Building the Kantorovich potential of six electrons on 13 sites of a simple cubic lattice

A finite lattice model has six electrons, at most one per site. The sites are A (1,1,0), B (2,1,0), C (2,2,0), D (2,0,1), E (0,1,1), F (1,1,1), G (2,1,1), H (3,1,1), J (1,2,1), K (2,2,1), L (1,0,2), M (1,1,2), P (2,1,2). The Coulomb pair energy 120/r is rounded to w = 120, 85, 69, 60, 54, 49, 40 at squared distances r² = 1, 2, 3, 4, 5, 6, 9. The mean occupations are ρ = A 0.4, B 0.5, C 0.25, D 0.95, E 0.25, F 0.5, G 0.75, H 0.5, J 0.25, K 0.3, L 0.5, M 0.35, P 0.5. A plan is a mixture of configurations (lists of occupied sites) with these means, and V is the least mean repulsion of any plan. No quantum state with these occupations has less.

The pair energies are
    B   C  D  E   F   G   H   J   K  L   M   P
A 120  85 69 85 120  85  54  85  69 54  60  54
B     120 85 54  85 120  85  69  85 49  54  60
C         54 49  69  85  69  85 120 40  49  54
D            54  85 120  85  54  60 85  69  85
E               120  60  40  85  54 69  85  54
F                   120  60 120  85 85 120  85
G                       120  85 120 69  85 120
H                            54  85 49  54  85
J                               120 54  85  69
K                                   49  69  85
L                                      120  85
M                                          120

Given any potential u on the sites, call a configuration's repulsion minus its sum of u its net energy. If c is the lowest of the 1716 net energies, averaging gives V ≥ c + Σ u_i ρ_i. Start from the Fermi–Amaldi potential, 5/6 of Σ_{j≠i} w_ij ρ_j, rounded: u = A 363, B 386, C 343, D 344, E 315, F 434, G 455, H 348, J 367, K 389, L 321, M 386, P 385. The lowest is BEHJLP, with c = 961 − 386 − 315 − 348 − 367 − 321 − 385 = −1161, so V ≥ −1161 + 2258.3 = 1097.3.

If every lowest configuration has at most k electrons in a set S, but ρ(S) > k, raising u on S by δ gains δ(ρ(S) − k), until a fuller configuration ties. Each step scans many sets for an S with a large gain. It lists the configurations that are lowest, then one that ties with them soonest and its present net energy.
1. S = DGP has ρ = 2.2 but gets 1 from BEHJLP. ACEGLP has 2 there, at 1048 − 363 − 343 − 315 − 455 − 321 − 385 = −1134, so δ = 27. Now u = (363, 386, 343, 371, 315, 434, 482, 348, 367, 389, 321, 386, 412), c = −1188, V ≥ 1129.7.
2. S = DFGLM has ρ = 3.05 but gets at most 2 from ACEGLP, BEHJLP. CDEGHM has 3 there, at 1078 − 343 − 371 − 315 − 482 − 348 − 386 = −1167, so δ = 21. Now u = (363, 386, 343, 392, 315, 455, 503, 348, 367, 389, 342, 407, 412), c = −1230, V ≥ 1151.75.
3. S = ABDEFGHL has ρ = 4.35 but gets 4 from ACEGLP, CDEGHM. ADEGHM has 5 there, at 1125 − 363 − 392 − 315 − 503 − 348 − 407 = −1203, so δ = 27. Now u = (390, 413, 343, 419, 342, 482, 530, 375, 367, 389, 369, 407, 412), c = −1338, V ≥ 1161.2.
4. S = ABCDFGHJKP has ρ = 4.9 but gets 4 from ACEGLP, ADEGHM, CDEGHM. BDFKLP has 5 there, at 1153 − 413 − 419 − 482 − 389 − 369 − 412 = −1331, so δ = 7. Now u = (397, 420, 350, 426, 342, 489, 537, 382, 374, 396, 369, 407, 419), c = −1366, V ≥ 1167.5.
5. S = FGJMP has ρ = 2.35 but gets 2 from ACEGLP, ADEGHM, BDFKLP, CDEGHM. ADGHJM has 3 there, at 1164 − 397 − 426 − 537 − 382 − 374 − 407 = −1359, so δ = 7. Now u = (397, 420, 350, 426, 342, 496, 544, 382, 381, 396, 369, 414, 426), c = −1380, V ≥ 1169.95.
6. S = ABDFG has ρ = 3.1 but gets at most 3 from ACEGLP, ADEGHM, ADGHJM, BDFKLP, BEGJLP, BFHJLP, CDEGHM. ACDFGL has 4 there, at 1225 − 397 − 350 − 426 − 496 − 544 − 369 = −1357, so δ = 23. Now u = (420, 443, 350, 449, 342, 519, 567, 382, 381, 396, 369, 414, 426), c = −1449, V ≥ 1172.25.
7. S = BCDGHP has ρ = 3.45 but gets 3 from ACDFGL, ADEGHM, ADGHJM, BDFKLP. ACDEGP has 4 there, at 1113 − 420 − 350 − 449 − 342 − 567 − 426 = −1441, so δ = 8. Now u = (420, 451, 358, 457, 342, 519, 575, 390, 381, 396, 369, 414, 434), c = −1473, V ≥ 1175.85.
8. S = BCEGHJKLMP has ρ = 4.15 but gets at most 4 from ACDEGP, ACDFGL, ACDFGP, ADEGHM, ADGHJM, BDFKLP, CDFGHL. BDEGJP has 5 there, at 1174 − 451 − 457 − 342 − 575 − 381 − 434 = −1466, so δ = 7. Now u = (420, 458, 365, 457, 349, 519, 582, 397, 388, 403, 376, 421, 441), c = −1501, V ≥ 1176.9.
9. S = ABGL has ρ = 2.15 but gets 2 from ACDEGP, ADEGHM, ADGHJM, BDEGJP, BDFKLP, CDFGHL. ADGHJL has 3 there, at 1122 − 420 − 457 − 582 − 397 − 388 − 376 = −1498, so δ = 3. Now u = (423, 461, 365, 457, 349, 519, 585, 397, 388, 403, 379, 421, 441), c = −1507, V ≥ 1177.35.
10. S = ABFG has ρ = 2.15 but gets 2 from ACDEGP, ADEGHM, ADGHJL, ADGHJM, BDEGJL, BDEGJP, BDFKLP, CDFGHL. BDEFGP has 3 there, at 1307 − 461 − 457 − 349 − 519 − 585 − 441 = −1505, so δ = 2. Now u = (425, 463, 365, 457, 349, 521, 587, 397, 388, 403, 379, 421, 441), c = −1511, V ≥ 1177.65.
11. S = BCDGHKMP has ρ = 4.1 but gets at most 4 from ACDEGP, ADEGHM, ADGHJL, ADGHJM, BDEFGP, BDEGJL, BDEGJP, BDFKLP, BEFGHL, BFGHJL, BFGHLP, CDFGHL. ACDGHM has 5 there, at 1143 − 425 − 365 − 457 − 587 − 397 − 421 = −1509, so δ = 2. Now u = (425, 465, 367, 459, 349, 521, 589, 399, 388, 405, 379, 423, 443), c = −1519, V ≥ 1177.85.
12. S = GK has ρ = 1.05 but gets 1 from ACDEGP, ACDGHM, ADEGHM, ADGHJM, BDEFGP, BDEGJP, BDFKLP, BFGHLP, CDFGHL. BDEGKM has 2 there, at 1174 − 465 − 459 − 349 − 589 − 405 − 423 = −1516, so δ = 3. Now u = (425, 465, 367, 459, 349, 521, 592, 399, 388, 408, 379, 423, 443), c = −1522, V ≥ 1178.
13. S = DGLMP has ρ = 3.05 but gets 3 from ACDEGP, ACDGHM, ADEGHM, ADGHJM, BDEFGP, BDEGJP, BDEGKM, BDFGKL, BDFKLP, BFGHLP, CDFGHL. ACDGLP has 4 there, at 1144 − 425 − 367 − 459 − 592 − 379 − 443 = −1521, so δ = 1. Now u = (425, 465, 367, 460, 349, 521, 593, 399, 388, 408, 380, 424, 444), c = −1525, V ≥ 1178.05.

The lowest configurations can now be mixed into ρ, and such a plan attains the bound:
probability | configuration | repulsion | sum of u
0.25 | BDFKLP | 1153 | 2678
0.15 | ADGHJM | 1164 | 2689
0.1 | ACDGHM | 1143 | 2668
0.1 | ADEGHM | 1125 | 2650
0.1 | BDEGJP | 1174 | 2699
0.1 | CDFGHL | 1195 | 2720
0.05 | ACDGLP | 1144 | 2669
0.05 | BDEFGP | 1307 | 2832
0.05 | BDFGKL | 1302 | 2827
0.05 | BFGHLP | 1277 | 2802
Hence V = 0.25·1153 + 0.15·1164 + 0.1·1143 + 0.1·1125 + 0.1·1174 + 0.1·1195 + 0.05·1144 + 0.05·1307 + 0.05·1302 + 0.05·1277 = 1178.05, which is 176.73 below the mean field, Σ_{i<j} w_ij ρ_i ρ_j ≈ 1354.78. Relative to that 176.73, the gap was 46% initially, 9.5% after step 3, 1.2% after step 7, 0.23% after step 10 and 0.028% after step 12.